A one-particle bond with moving nuclei: (t, p, μ⁻)

With rounded mass ratios and Coulomb forces alone, (t, p, μ⁻) has masses 27, 9 and 1 and charges 1, 1 and −1. In the 3D continuum (ħ = 1),
H = p₁²/54 + p₂²/18 + p₃²/2 + 1/r₁₂ − 1/r₁₃ − 1/r₂₃.
E is the bottom of the spectrum at zero total momentum.

Final and intermediate bounds are rounded outwards (lower ones down, upper ones up) unless uncertified, with their coefficients and those of P rounded in the safe direction. The gap comes from the printed bounds.

1. Trial states. Any state's mean energy bounds E from above. With R = r₁₂, take ψ² = Rⁿ exp(−r₁₃ − r₂₃ − (b − 1)R). Integrating out particle 3 leaves R the weight (3 + 3R + R²)Rⁿ⁺²e^(−bR), and a factor 1/r₁₃ replaces the bracket by 3 + 3R. Below, the integrals are in units of n!/bⁿ⁺¹. By parts, ψ = e^(−F) has ⟨pᵢ²⟩ = ⟨∇ᵢ²F⟩/2. With ⟨1/r₂₃⟩ = ⟨1/r₁₃⟩, that gives ⟨p₃²⟩ = ⟨1/r₁₃⟩ and ⟨p₁²⟩ = ⟨p₂²⟩ = ⟨2/r₁₃ + 2(b − 1)/R − n/R²⟩/4. The kinetic energy is T = (29/54)⟨1/r₁₃⟩ + (2(b − 1)⟨1/R⟩ − n⟨1/R²⟩)/54, and the net attraction is V = 2⟨1/r₁₃⟩ − ⟨1/R⟩. The best dilation gives −V²/(4T). A scan up to n = 24 suggests the last of these:
n = 0, b = 1.1: the norm is 6/1.1² + 18/1.1³ + 24/1.1⁴ ≈ 34.87467, and ⟨1/r₁₃⟩ ≈ (6/1.1² + 18/1.1³)/34.87467 ≈ 0.529965 and ⟨1/R⟩ ≈ (3/1.1 + 6/1.1² + 6/1.1³)/34.87467 ≈ 0.349647.
So T ≤ 0.28591, V ≥ 0.71028 and E ≤ −0.71028²/(4·0.28591) ≤ −0.4411.
n = 2, b = 1.8: the norm is 36/1.8² + 180/1.8³ + 360/1.8⁴ ≈ 76.26886, and ⟨1/r₁₃⟩ ≈ (36/1.8² + 180/1.8³)/76.26886 ≈ 0.550360, ⟨1/R⟩ ≈ (9/1.8 + 36/1.8² + 60/1.8³)/76.26886 ≈ 0.346133 and ⟨1/R²⟩ ≈ (3 + 9/1.8 + 12/1.8²)/76.26886 ≈ 0.153453.
So T ≤ 0.30014, V ≥ 0.75458 and E ≤ −0.75458²/(4·0.30014) ≤ −0.4742.
n = 6, b = 3.2: the norm is 168/3.2² + 1512/3.2³ + 5040/3.2⁴ ≈ 110.614, and ⟨1/r₁₃⟩ ≈ (168/3.2² + 1512/3.2³)/110.614 ≈ 0.56547, ⟨1/R⟩ ≈ (21/3.2 + 168/3.2² + 504/3.2³)/110.614 ≈ 0.34670 and ⟨1/R²⟩ ≈ (3 + 21/3.2 + 56/3.2²)/110.614 ≈ 0.13589.
So T ≤ 0.31683, V ≥ 0.78424 and E ≤ −0.78424²/(4·0.31683) ≤ −0.4853.

2. Fixed nuclei, from below. Dropping p₁² and p₂² can only lower E (Brattsev and Epstein). With r₁ and r₂ for r₁₃ and r₂₃, E is at least the least value of ε + 1/R, where ε is the lowest level of h = −∇²/2 − 1/r₁ − 1/r₂ with centres R apart. Put ξ = (r₁ + r₂)/R, η = (r₂ − r₁)/R, x = η² and ψ = (ξ + c)^σ·e^(−pξ)P(x), with σ = 2R/(2p) − 1. Then hψ/ψ + 2p²/R² = (GP/P − f)/(2r₁r₂), where y = 1/(ξ + c),
f = σ[2pc + σ + 1 − 2(p(c² − 1) + cσ)y + (σ − 1)(c² − 1)y²] and GP = (1 − x)(p²P − 2P′ − 4xP″) + 4xP′.
By Barta's inequality, P > 0 and GP ≥ P·max f prove that h is at least −2p²/R². P comes from the power series, and a polynomial is nonnegative on [0, 1] if its coefficients' running sums are.
R = 1.5, p = 1.19: σ = 3/2.38 − 1 ≈ 0.26050, and c = 0.9 gives f ≤ 0.887 − 0.004y + 0.037y² ≤ 0.896 for 0 < y ≤ 1/1.9. P = 1 + 0.26x + 0.02x² has GP − 0.896P = 0.0001 + 0.039126x + 0.042216x² − 0.028322x³ ≥ 0. So R²ε ≥ −2.8322.
R = 3.5, p = 2.3: σ = 7/4.6 − 1 ≈ 0.52174, and c = 0.9 gives f ≤ 2.954 − 0.033y + 0.048y² ≤ 2.954 for 0 < y ≤ 1/1.9. P = 1 + 1.16x + 0.36x² has GP − 2.954P = 0.016 + 0.05976x + 1.90456x² − 1.9044x³ ≥ 0. So R²ε ≥ −10.58.
R = 8.8, p = 4.89: σ = 17.6/9.78 − 1 ≈ 0.79959, and c = 0.9 gives f ≤ 8.477 + 0.335y + 0.031y² ≤ 8.662 for 0 < y ≤ 1/1.9. P = 1 + 7.625x + 11.51x² + 7.446x³ + 2.697x⁴ + 0.636x⁵ has GP − 8.662P = 0.0001 − 0.0000875x + 0.0188885x² + 0.0239736x³ + 0.0240231x⁴ + 15.1681299x⁵ − 15.2080956x⁶ ≥ 0. So R²ε ≥ −47.8242.

3. Between those distances. R²ε is concave, since in units of R the operator R²h is linear in R. So it lies above its chords, and for U = ε + 1/R:
R ≤ 0.73: the united atom gives R²ε ≥ −2R², and U ≥ −0.631.
0.73 to 1.5: R²ε ≥ 0.609 − 2.295R, so U ≥ 0.609/R² − 1.295/R ≥ −0.689, with the minimum at R ≈ 0.941.
1.5 to 3.5: R²ε ≥ 2.978 − 3.874R, so U ≥ 2.978/R² − 2.874/R ≥ −0.694, with the minimum at R ≈ 2.07.
3.5 to 8.8: R²ε ≥ 14.018 − 7.028R, so U ≥ 14.018/R² − 6.028/R ≥ −0.649, with the minimum at R ≈ 4.65.
R ≥ 8.8: ε rises with R (Lieb and Simon), so U ≥ −47.8242/8.8² ≥ −0.618.
So E ≥ −0.694.

Result: −0.694 ≤ E ≤ −0.4853. The gap is 43.0% of the trial state's total binding, 0.4853. The continuum starts with the atom of particles 1 and 3, at −(27/28)·1²/2 = −27/56. So the system is bound by at least 0.00315, which the states with n = 0 and n = 2 fail to prove. The exact fixed-nucleus curve, which guided each R and p, would give −0.603 as the lower bound (uncertified).